Ising model on the honeycomb lattice, with J₁, J₂, J₃, J₅, J₆ and J₇

The infinite honeycomb lattice consists of the integer points (x, y) with x − y not divisible by 3, with metric R² = x² + xy + y². Each site has a spin σ = ±1, and H = Σ J σᵢσⱼ, counting each pair once, with couplings labelled by symmetry class.

class | R² | example | pairs per site
1 | 1 | (1,0) to (0,1) | 3/2
2 | 3 | (2,0) to (0,1) | 3
3 | 4 | (−1,0) to (1,0) | 3/2
5 | 9 | (−2,0) to (1,0) | 3
6 | 12 | (−2,0) to (0,2) | 3
7 | 13 | (4,0) to (0,1) | 3

Bound the ground-state energy per site, E₀, for (J₁, J₂, J₃, J₅, J₆, J₇) = (3, 1, 2, −3, 1, −3), (−5, 1, 1, −1, 1, −1), (20, 6, 4, 2, 1, −1) and (−5, 5, −4, 2, 5, 1).

With spatial averages C = ⟨σᵢσⱼ⟩, the energy per site is E = (3/2)J₁C₁ + 3J₂C₂ + (3/2)J₃C₃ + 3J₅C₅ + 3J₆C₆ + 3J₇C₇. An inequality that holds in every state of a small cluster can be averaged over all the cluster's symmetry images. That makes it a linear constraint on these moments in any configuration, periodic or not. Below, a, b, c, … are the values on a cluster's sites, in order, and brackets give the classes of their pairs. Each step adds a constraint that the last optimum violates, and minimizes E again. The steps were picked from a wider search, with the final certificate known.

For (3, 1, 2, −3, 1, −3), E = (9/2)C₁ + 3C₂ + 3C₃ − 9C₅ + 3C₆ − 9C₇. Term by term, E ≥ −63/2 at the moments (C₁, C₂, C₃, C₅, C₆, C₇) = (−1, −1, −1, 1, −1, 1).
On the triangle a (1,0), b (4,0), c (0,1) [ac in class 1; ab in 5; bc in 7], ⟨(a−b+c)²⟩ = 3 + 2C₁ − 2C₅ − 2C₇ ≥ 1, as the sum is odd, so L₁ = 1 + C₁ − C₅ − C₇ ≥ 0. It was −2 at the last optimum; now linear programming gives E ≥ −45/2 at (1, −1, −1, 1, −1, 1).
On the straight row a (−1,0), b (1,0), c (2,0) [bc in 1; ab in 3; ac in 5], (a+b−c)² ≥ 1 gives L₂ = 1 − C₁ + C₃ − C₅ ≥ 0. It was −2; now E ≥ −18 at (0, −1, −1, 0, −1, 1).
On (1,−1), (4,0), (0,1) [ac in 2; ab, bc in 7], (a−b+c)² ≥ 1 gives L₃ = 1 + C₂ − 2C₇ ≥ 0. It was −2; now E ≥ −63/4 at (−1/2, −1, −1, 1/2, −1, 0).
On (2,−2), (−2,0), (0,2) [all pairs in class 6], (a+b+c)² ≥ 1 gives L₄ = 1 + 3C₆ ≥ 0. It was −2; now E ≥ −55/4 at (−1/2, −1, −1, 1/2, −1/3, 0).
On (2,0), (0,1), (1,2) [all pairs in class 2], (a+b+c)² ≥ 1 gives L₅ = 1 + 3C₂ ≥ 0. It was −2; now E ≥ −25/2 at (−1/3, −1/3, −1, 1/3, −1/3, 1/3).
On (−1,0), (1,0), (1,2) [ab, bc in 3; ac in 6], (a+b+c)² ≥ 1 gives L₆ = 1 + 2C₃ + C₆ ≥ 0. It was −4/3; now E ≥ −12 at (0, −1/3, −1/3, 2/3, −1/3, 1/3).
The certificate is E + 12 = (27/4)L₁ + (9/4)L₂ + (9/8)L₃ + (7/8)L₄ + (5/8)L₅ + (3/8)L₆, in which no term is negative. From above, a search of periodic cells suggests σ = −1 only where 7x − y ≡ 1, 2, 4, 5, 7, 8, 11, 22 mod 24 (16-site cell). Per cell 12 of 24, 32 of 48, 16 of 24, 8 of 48, 32 of 48 and 16 of 48 pairs are antiparallel, which matches the optimum, so E₀ = −12.
Relative to the ordering energy (a uniformly random configuration’s energy minus this one’s), 12, the gap went 163%, 88%, 50%, 31%, 15%, 4.2%, 0, and dropping one constraint reopens it to 79% (L₁), 13% (L₂), 13% (L₃), 15% (L₄), 10% (L₅) or 4.2% (L₆). For general couplings the multipliers are (3J₁ − 6J₅)/4 on L₁, (−3J₁ − 6J₅)/4 on L₂, (6J₅ − 3J₁ − 12J₇)/8 on L₃, (8J₆ − J₁ − 2J₃ − 2J₅)/8 on L₄, (J₁ + 8J₂ − 2J₅ + 4J₇)/8 on L₅ and (3J₁ + 6J₃ + 6J₅)/8 on L₆. Varying J₃ alone, the proof holds for 3/2 ≤ J₃ ≤ 11/2.

For (−5, 1, 1, −1, 1, −1), E = −(15/2)C₁ + 3C₂ + (3/2)C₃ − 3C₅ + 3C₆ − 3C₇. With L₁ to L₆, E ≥ −12 at (1, −1/3, 1, 1, −1/3, 1/3).
On (1,0), (2,0), (0,1) [ab, ac in 1; bc in 2], (b+c−a)² ≥ 1 gives L₇ = 1 − 2C₁ + C₂ ≥ 0. It was −4/3; now E ≥ −10 at (1, 1, 1, 1, −1/3, 1).
On (4,0), (0,1), (0,2) [bc in 1; ac in 6; ab in 7], (a−b+c)² ≥ 1 gives L₈ = 1 − C₁ + C₆ − C₇ ≥ 0. It was −4/3; now E ≥ −8 at (1/3, −1/3, 1/3, 1, −1/3, 1/3).
On a (0,−1), b (−1,0), c (1,0), d (2,1), e (1,2) [ab, de in 1; ac, cd in 2; bc, ce in 3; ad, be in 6; ae, bd in 7], ⟨(a−b+c+d−e)²⟩ = 5 − 4C₁ + 4C₂ − 4C₃ + 4C₆ − 4C₇ ≥ 1, so L₉ = 1 − C₁ + C₂ − C₃ + C₆ − C₇ ≥ 0. It was −2/3; now E ≥ −7 at (1/3, −1/3, −1/3, 1/3, −1/3, 1/3).
The certificate is E + 7 = 3L₂ + (1/8)L₃ + (1/4)L₆ + (7/8)L₇ + (3/4)L₈ + 2L₉. Take σ = −1 only where y ≡ 0, 1 mod 4 (8-site cell). Per cell 4 of 12, 16 of 24, 8 of 12, 8 of 24, 16 of 24 and 8 of 24 pairs are antiparallel, which matches the optimum, so E₀ = −7.
Relative to the ordering energy, 7, the gap went 71%, 43%, 14%, 0, and dropping one constraint reopens it to 29% (L₂), 14% (L₇), 14% (L₈) or 14% (L₉). Dropping just L₃ or L₆ costs nothing. The simpler choice of σ = +1 only where y ≡ 0 mod 3 (6-site √3×√3 cell) has moments (1/9, −1/3, 1/9, 1, −1/3, 1/9), so the certificate's nonzero terms are L₃ = 4/9, L₆ = 8/9, L₇ = 4/9 and L₈ = 4/9, and it lies (1/8)·(4/9) + (1/4)·(8/9) + (7/8)·(4/9) + (3/4)·(4/9) = 1 above the lower bound.

For (20, 6, 4, 2, 1, −1), E = 30C₁ + 18C₂ + 6C₃ + 6C₅ + 3C₆ − 3C₇. With L₁ to L₉, E ≥ −46 at (−1, −1/3, −1, −1, 1, 1/3).
On the sites of L₇, (a+b+c)² ≥ 1 gives L₁₀ = 1 + 2C₁ + C₂ ≥ 0. It was −4/3; now E ≥ −26 at (−1/3, −1/3, −1, −1, 1, 1/3).
On the sites of L₂, (a+b+c)² ≥ 1 gives L₁₁ = 1 + C₁ + C₃ + C₅ ≥ 0. It was −4/3; now E ≥ −22 at (−1/3, −1/3, −1/3, −1/3, −1/3, 1/3).
On a (1,0), b (2,0), c (0,1), d (2,1), e (0,2) [ab, ac, bd, ce in 1; ad, ae, bc, de in 2; be, cd in 3], ⟨(a+b+c+d+e)²⟩ = 5 + 8C₁ + 8C₂ + 4C₃ ≥ 1, so L₁₂ = 1 + 2C₁ + 2C₂ + C₃ ≥ 0. It was −2/3, but (−1/3, −1/3, 1/3, −1, −1/3, 1/3) still reaches −22.
On (0,1), (3,1), (0,4) [all pairs in class 5], (a+b+c)² ≥ 1 gives L₁₃ = 1 + 3C₅ ≥ 0. It was −2; now E ≥ −20 at (−5/9, 1/9, −1/9, −1/3, −1/3, 5/9).
On a (3,−1), b (−1,0), c (1,0), d (2,0), e (0,1), f (2,1), g (0,2) [ad, cd, ce, df, eg in 1; ac, af, be, cf, cg, de, fg in 2; bc, dg, ef in 3; ae, bg in a further class 4, with R² = 7; ag, bd in 5; ab, bf in 7], ⟨(a−b+c+d+e+f+g)²⟩ = 7 + 10C₁ + 10C₂ + 2C₃ − 4C₇ ≥ 1, so L₁₄ = 3 + 5C₁ + 5C₂ + C₃ − 2C₇ ≥ 0. It was −4/9; now E ≥ −58/3 at (−5/9, 1/9, −1/9, −1/3, −1/3, 1/3).
The certificate is E + 58/3 = L₄ + (17/2)L₁₀ + (7/2)L₁₁ + L₁₂ + (5/6)L₁₃ + (3/2)L₁₄. Take σ = −1 only at (0,−1), (2,0), (−1,1), (0,1), (1,2), (1,3), with periods (3,−3), (3,3) (12-site cell). Per cell 14 of 18, 16 of 36, 10 of 18, 24 of 36, 24 of 36 and 12 of 36 pairs are antiparallel, which matches the optimum, so E₀ = −58/3.
Relative to the ordering energy, 58/3, the gap went 138%, 34%, 14%, 14%, 3.4%, 0, and dropping one constraint reopens it to 8.6% (L₄), 32% (L₁₀), 6.4% (L₁₁), 3.4% (L₁₂), 8.6% (L₁₃) or 3.4% (L₁₄). As C₇ = 1/3 + (1/2)L₁₀ − (1/2)L₁₁ + L₁₂ + (1/6)L₁₃ − (1/2)L₁₄, any configuration within ε of E₀ has 1/3 − (1/3)ε ≤ C₇ ≤ 1/3 + ε.

For (−5, 5, −4, 2, 5, 1), E = −(15/2)C₁ + 15C₂ − 6C₃ + 6C₅ + 15C₆ + 3C₇. With L₁ to L₁₄, E ≥ −47/2 at (1/3, −1/3, 1, −1/3, −1/3, −1).
On the sites of L₁₂, ⟨(a−b−c+d+e)²⟩ = 5 − 8C₁ + 8C₂ − 4C₃ ≥ 1, so L₁₅ = 1 − 2C₁ + 2C₂ − C₃ ≥ 0. It was −4/3; now E ≥ −37/2 at (−1/3, −1/3, 1, −1/3, −1/3, −1).
On a (3,−2), b (1,−1), c (−1,0), d (1,0), e (2,0), f (0,1), g (1,2) [bd, de, df in 1; ab, ae, bc, be, bf, cf, ef, eg, fg in 2; ad, cd, dg in 3; af, bg, ce in 5; ac, ag, cg in 6], ⟨(a+b+c−d+e+f+g)²⟩ = 7 − 6C₁ + 18C₂ − 6C₃ + 6C₅ + 6C₆ ≥ 1, so L₁₆ = 1 − C₁ + 3C₂ − C₃ + C₅ + C₆ ≥ 0. It was −4/3; now E ≥ −27/2 at (1/3, 1/3, 1, −1/3, −1/3, −1).
On a (2,−2), b (3,−2), c (0,−1), d (1,−1), e (3,−1), f (−1,0), g (2,0), k (−1,1), l (0,1), m (2,1), o (0,2), p (1,2) [ab, ad, be, cd, cf, eg, fk, gm, kl, lo, mp, op in 1; ac, ae, bd, bg, ck, df, dg, dl, em, fl, gl, gp, ko, lp, mo in 2; ag, cl, de, dk, go, lm in 3; af, al, bc, bm, cg, dm, do, el, ep, fo, gk, kp in 4; ak, am, bl, ce, co, dp, eo, fg, km in 5; ao, bf, bp, cm, ek, fp in 6; ap, bk, bo, cp, ef, fm in 7], ⟨(2a+b+2c−d+2e+f−g+2k−l+2m+2o+p)²⟩ = 30 + 42C₂ − 24C₃ + 42C₅ + 30C₆ + 24C₇, so L₁₇ = 5 + 7C₂ − 4C₃ + 7C₅ + 5C₆ + 4C₇ ≥ 0. It was −14/3; now E ≥ −71/6 at (17/45, −11/45, −11/45, 1/5, −1/3, −1).
On the sites of L₁₄, ⟨(a+b+c−d−e+f+g)²⟩ = 7 − 10C₁ + 10C₂ − 2C₃ + 4C₇ ≥ 1, so L₁₈ = 3 − 5C₁ + 5C₂ − C₃ + 2C₇ ≥ 0. It was −28/15; now E ≥ −67/6 at (5/9, 1/9, 1/9, −1/3, −1/3, −1/3).
The certificate is E + 67/6 = (7/2)L₄ + (1/6)L₁₃ + (3/2)L₁₅ + 2L₁₆ + (1/2)L₁₇ + (1/2)L₁₈. Take σ = −1 only where x + y ≡ 0, 1, 2 mod 6 (12-site cell). Per cell 4 of 18, 16 of 36, 8 of 18, 24 of 36, 24 of 36 and 24 of 36 pairs are antiparallel, which matches the optimum, so E₀ = −67/6.
Relative to the ordering energy, 67/6, the gap went 110%, 66%, 21%, 6.0%, 0, and dropping one constraint reopens it to 59% (L₄), 3.9% (L₁₅), 12% (L₁₆), 21% (L₁₇) or 6.0% (L₁₈). Dropping just L₁₃ costs nothing. For general couplings the multipliers are (2J₃ + 14J₆ − 4J₁ − 6J₂ − 3J₇)/14 on L₄, (2J₃ + 6J₅ − 2J₁ − 2J₂ − 3J₇)/6 on L₁₃, (−9J₁ − 24J₂ − 27J₃ − 12J₇)/14 on L₁₅, (J₁ + 4J₂ + 2J₃ − 3J₇)/2 on L₁₆, (J₁ − 2J₂ − 4J₃ + 6J₇)/14 on L₁₇ and (4J₂ + 8J₃ + 9J₇ − 2J₁)/14 on L₁₈. Varying J₃ alone, the proof holds for −9/2 ≤ J₃ ≤ −29/9.

The searches whose results were kept took 0.5 s.